Two-electron density-matrix bounds for triplet H₂AlSiH with its H1–Al–Si–H3 dihedral at 70°, (6e, 7o)

The model geometry, chosen for the triplet, is planar Cs, with these bond lengths in Å: Al–Si 2.39; Al–H1 1.59; Al–H2 1.59; Si–H3 1.50. Angles: H1–Al–Si 120°, H2–Al–Si 117°, H3–Si–Al 126°. Dihedral: H1–Al–Si–H3 0°. From there the two halves turn rigidly about Al–Si, until the dihedral H1–Al–Si–H3 is 70°. H is the Coulomb Hamiltonian of 6 electrons in the 7 natural orbitals of a triplet CASSCF/def2-SVP solution, with 12 inner orbitals kept full. This finite model is defined by its integrals in double precision, and its lower bounds say nothing about the continuum.

Orbitals (main atomic weights; outer means beyond the valence shells):
1: σ(Al–H2); H2 1s 53%, Al 3p 22%
2: σ(Al–Si); Si 3s 35%, Al 3p 27%, Si 3p 25%
3: on Si; Si 3p 78%, Si 3s 11%
4: Si 3p
5: σ*(Al–Si, Al–H2); Al 3p 23%, H2 1s 20%, Al 3s 17%, non-valence 22%
6: σ*(Al–H2); Al 3p 23%, H2 1s 18%, Al 3s 14%, non-valence 30%
7: partly outer

The determinant Φ with occupations |2211000⟩ and unpaired spins up lies at −532.3442 hartree. E is H's lowest triplet eigenvalue, in millihartree (mEh) from there, and −E will be called the correlation energy. How closely does each positivity condition bound E, and what does it forbid?

Energy bounds are rounded outwards (lower ones down, upper ones up). The gaps and percentages that follow come from the printed numbers, and are rounded down where marked ≥.

⟨H⟩ is linear in the one- and two-electron density matrices (the moments), so its minimum under conditions that every state obeys is a lower bound, here certified in interval arithmetic. The minimizing moments are called the optimum. With annihilators a, occupations n = a†a and their total N, ⟨B†B⟩ ≥ 0 for any linear combination B of monomials aa (D), a†a† (Q) or a†a (G). For aaa (T1) or a†aa (T2), the three-electron terms cancel in ⟨B†B + BB†⟩ ≥ 0. With S_z = S = 1, the sum rules are ⟨X(N↑ − 4)⟩ = ⟨X(N↓ − 2)⟩ = ⟨XS₊⟩ = 0 for X = 1 or a†a. They fix 6 ↑↑, 8 ↑↓ and 1 ↓↓ electron pairs, and 3, 15 and 10 hole pairs. The 1,743 distinct moments fill blocks of these sizes.
operators | size
D, Q, ΔS_z = 0 | 49
D, Q, ΔS_z = ±1 | 21
G, ΔS_z = 0 | 98
G, ΔS_z = ±1 | 49
T1, ΔS_z = ±1/2 | 147
T1, ΔS_z = ±3/2 | 35
T2, ΔS_z = ±1/2 | 490
T2, ΔS_z = ±3/2 | 147

H couples Φ by V = 35 mEh to a function with occupations |2111100⟩ that lies Δ = 545 above it, so those two alone reach about Δ/2 − √(V² + Δ²/4) = −2.2. Full CI (588 triplet functions) gives a state Ψ with the leading weights |2211000⟩ 0.963, |2111100⟩ 0.0066, |2111010⟩ 0.0042, |0211110⟩ 0.0036, |0211200⟩ 0.0027, |2011200⟩ 0.0022 and occupations 1.978, 1.964, 1.000, 1.000, 0.026, 0.020, 0.012. Ψ proves E ≤ −32.8381 and is numerically exact, so a lower bound's gap to that is its own slack. Among cheaper upper bounds, CISD (183 functions) gives −32.26, CISDT (435 functions) gives −32.53 and CISDTQ (570 functions) gives −32.8376, with excitations counted by orbital occupations.

In the ladder, Pauli caps each spin orbital at one electron. An eigenvalue is the least value of a condition's mean square over B with coefficients of norm 1, and the last column has those below −10⁻⁵ of the next two conditions, at each optimum.
conditions | E ≥ | gap | gap over −E | seconds | eigenvalues
D | −1734 | 1701.1619 | 5180% | 1.4 | Q −2.0, G −6.5
D+Pauli | −930 | 897.1619 | 2732% | 1.6 | Q −1.0, G −3.6
DQ | −62.6 | 29.7619 | 91% | 2.0 | G −0.16, T1 −0.064
DG | −34.94 | 2.1019 | 6.4% | 2.2 | Q −0.0074, T1 −0.0081
DQG | −34.106 | 1.2679 | 3.9% | 2.2 | T1 −0.0028, T2 −0.0052
DQG+T1 | −33.066 | 0.2279 | 0.69% | 3.5 | T2 −0.0010
DQG+T2 | −32.8461 | 0.0080 | 0.024% | 28 | –
DQG+T1+T2 | −32.8459 | 0.0078 | 0.024% | 35 | –

D alone lets orbital 1 [σ(Al–H2)] hold 2.83 electrons, and Pauli closes 47% of the D gap.

The D+Pauli optimum violates Q, for example on orbital 1 [σ(Al–H2)]. For B = a†₁↑a†₁↓, B†B = (1−n₁↑)(1−n₁↓) = 1 − n₁↑ − n₁↓ + n₁↑n₁↓ has the mean 0.009 in Ψ, but −0.845 in that optimum. In all, Q closes 97% of the D+Pauli gap. Imposing this inequality alone gives E ≥ −749, or 21% of the gain from Q.

The DQ optimum violates G, for example on orbitals 5 [σ*(Al–Si, Al–H2)] and 6 [σ*(Al–H2)]. Take B₁ = a†₆↑a₅↓ and B₂ = a†₅↑a₆↓.
rounded mean of | Ψ | DQ
B₁†B₁ = n₅↓(1−n₆↑) = n₅↓ − n₅↓n₆↑ | 0.007 | 0.003
B₂†B₂ = (1−n₅↑)n₆↓ = n₆↓ − n₅↑n₆↓ | 0.005 | 0.000
B₁†B₂ = a†₅↓a₆↑a†₅↑a₆↓ = −a†₅↑a†₅↓a₆↓a₆↑ | −0.004 | −0.009
In the last column B₂ has a mean square of about zero, which by Cauchy–Schwarz leaves no room for such a cross term. For B = B₁ + B₂, ⟨B†B⟩ = 0.003 + 0.000 − 2×0.009 = −0.015, against 0.004 in Ψ. In all, G closes 96% of the DQ gap. Imposing this 2×2 block alone gives E ≥ −62.3, or 1.1% of the gain from G. All of G on these 2 orbitals gives E ≥ −62.0, or 2.1% of that gain.

The DG optimum violates Q, for example on orbitals 1 [σ(Al–H2)], 2 [σ(Al–Si)], 5 [σ*(Al–Si, Al–H2)] and 6 [σ*(Al–H2)]. Take B₁ = a†₆↑a†₆↓, B₂ = a†₅↑a†₅↓, B₃ = a†₁↑a†₁↓ and B₄ = a†₂↑a†₂↓.
rounded mean of | Ψ | DG
B₁†B₁ = (1−n₆↑)(1−n₆↓) = 1 − n₆↑ − n₆↓ + n₆↑n₆↓ | 0.9836 | 0.9849
B₂†B₂ = (1−n₅↑)(1−n₅↓) = 1 − n₅↑ − n₅↓ + n₅↑n₅↓ | 0.9795 | 0.9802
B₃†B₃ = (1−n₁↑)(1−n₁↓) = 1 − n₁↑ − n₁↓ + n₁↑n₁↓ | 0.0092 | 0.0092
B₄†B₄ = (1−n₂↑)(1−n₂↓) = 1 − n₂↑ − n₂↓ + n₂↑n₂↓ | 0.0086 | 0.0082
B₁†B₂ = a₆↓a₆↑a†₅↑a†₅↓ = a†₅↑a†₅↓a₆↓a₆↑ | 0.0042 | 0.0049
B₁†B₃ = a₆↓a₆↑a†₁↑a†₁↓ = a†₁↑a†₁↓a₆↓a₆↑ | −0.0454 | −0.0561
B₁†B₄ = a₆↓a₆↑a†₂↑a†₂↓ = a†₂↑a†₂↓a₆↓a₆↑ | −0.0368 | −0.0424
B₂†B₃ = a₅↓a₅↑a†₁↑a†₁↓ = a†₁↑a†₁↓a₅↓a₅↑ | −0.0518 | −0.0604
B₂†B₄ = a₅↓a₅↑a†₂↑a†₂↓ = a†₂↑a†₂↓a₅↓a₅↑ | −0.0469 | −0.0542
B₃†B₄ = a₁↓a₁↑a†₂↑a†₂↓ = a†₂↑a†₂↓a₁↓a₁↑ | 0.0020 | 0.0004
For B = B₁ + B₂ + 8B₃ + 7B₄, the last column gives ⟨B†B⟩ = 0.9849 + 0.9802 + 64×0.0092 + 49×0.0082 + 2×0.0049 − 16×0.0561 − 14×0.0424 − 16×0.0604 − 14×0.0542 + 112×0.0004 = −0.2061, against 0.4787 in Ψ. In all, Q closes 40% of the DG gap. Imposing this 4×4 block alone gains next to nothing. All of Q on these 4 orbitals gives E ≥ −34.90, or 4.8% of the gain from Q.

The DQG optimum violates T1, for example on orbitals 1 [σ(Al–H2)], 5 [σ*(Al–Si, Al–H2)] and 6 [σ*(Al–H2)]. For B = a₆↑a₅↑a₁↓ (braces are anticommutators), {B†, B} = n₁↓n₅↑n₆↑ + (1−n₁↓)(1−n₅↑)(1−n₆↑) = 1 − n₁↓ − n₅↑ − n₆↑ + n₁↓n₅↑ + n₁↓n₆↑ + n₅↑n₆↑ has the mean 0.0008 in Ψ, but −0.0004 in that optimum. In all, T1 closes 82% of the DQG gap. Imposing this inequality alone gains next to nothing. All of T1 on these 3 orbitals gives E ≥ −34.098, or 0.8% of the gain from T1.

The DQG optimum violates T2, for example on orbitals 1 [σ(Al–H2)], 2 [σ(Al–Si)] and 7 [partly outer]. Take B₁ = a†₂↑a₇↑a₁↓ and B₂ = a†₁↑a₇↑a₁↓.
rounded mean of | Ψ | DQG
{B₁†, B₁} = n₁↓(1−n₂↑)n₇↑ + (1−n₁↓)n₂↑(1−n₇↑) = n₂↑ − n₁↓n₂↑ + n₁↓n₇↑ − n₂↑n₇↑ | 0.01310 | 0.00921
{B₂†, B₂} = (1−n₁↑)n₁↓n₇↑ + n₁↑(1−n₁↓)(1−n₇↑) | 0.00158 | 0.00024
{B₁†, B₂} = −[n₁↓n₇↑ − (1−n₁↓)(1−n₇↑)]a†₁↑a₂↑ = (1 − n₁↓ − n₇↑)a†₁↑a₂↑ | 0.00313 | 0.00192
In the last column the cross term's size exceeds the Cauchy–Schwarz limit √(0.00921×0.00024) = 0.00149. For B = B₁ − 4B₂, ⟨B†B + BB†⟩ = 0.00921 + 16×0.00024 − 8×0.00192 = −0.00231, against 0.01334 in Ψ. In all, T2 closes 99.4% of the DQG gap. Imposing this 2×2 block alone gains next to nothing. All of T2 on these 3 orbitals gains next to nothing.

T2 closes 97% of the DQG+T1 gap. Its eigenvalue −0.0010 at that optimum belongs to B = 0.31 n₁↑a₁↓ − 0.30 n₆↓a₁↓ + 0.26 a†₅↑a₆↑a₁↓ − 0.24 n₅↓a₁↓ + 0.23 a†₆↑a₅↑a₁↓ + …

The optima's moments, here and above, are uncertified. In this selection, n with no arrow counts both spins, and S is an orbital's spin.
rounded mean of | Ψ | DQG+T1+T2 | DQG+T1 | DQG | DQ
n₁ | 1.978 | 1.978 | 1.978 | 1.977 | 1.948
n₂ | 1.964 | 1.964 | 1.964 | 1.962 | 1.933
n₃ | 1.000 | 1.000 | 1.000 | 1.000 | 1.000
n₄ | 1.000 | 1.000 | 1.000 | 1.000 | 0.989
n₅ | 0.026 | 0.026 | 0.026 | 0.028 | 0.055
n₆ | 0.020 | 0.020 | 0.020 | 0.020 | 0.045
n₇ | 0.012 | 0.012 | 0.012 | 0.013 | 0.030
a†₅↑a†₅↓a₁↓a₁↑ | −0.052 | −0.052 | −0.052 | −0.055 | −0.080
a†₅↑a†₅↓a₂↓a₂↑ | −0.047 | −0.047 | −0.047 | −0.050 | −0.076
a†₆↑a†₆↓a₁↓a₁↑ | −0.045 | −0.045 | −0.047 | −0.052 | −0.063
S₃·S₄ | 0.246 | 0.246 | 0.246 | 0.246 | 0.237
S₅·S₆ | −0.005 | −0.005 | −0.005 | −0.003 | −0.003

So −32.8459 ≤ E ≤ −32.8381. CISD provably holds at least 32.26/34.106 ≥ 94.5% of the correlation energy by DQG, and 32.26/32.8459 ≥ 98.2% by DQG+T1+T2.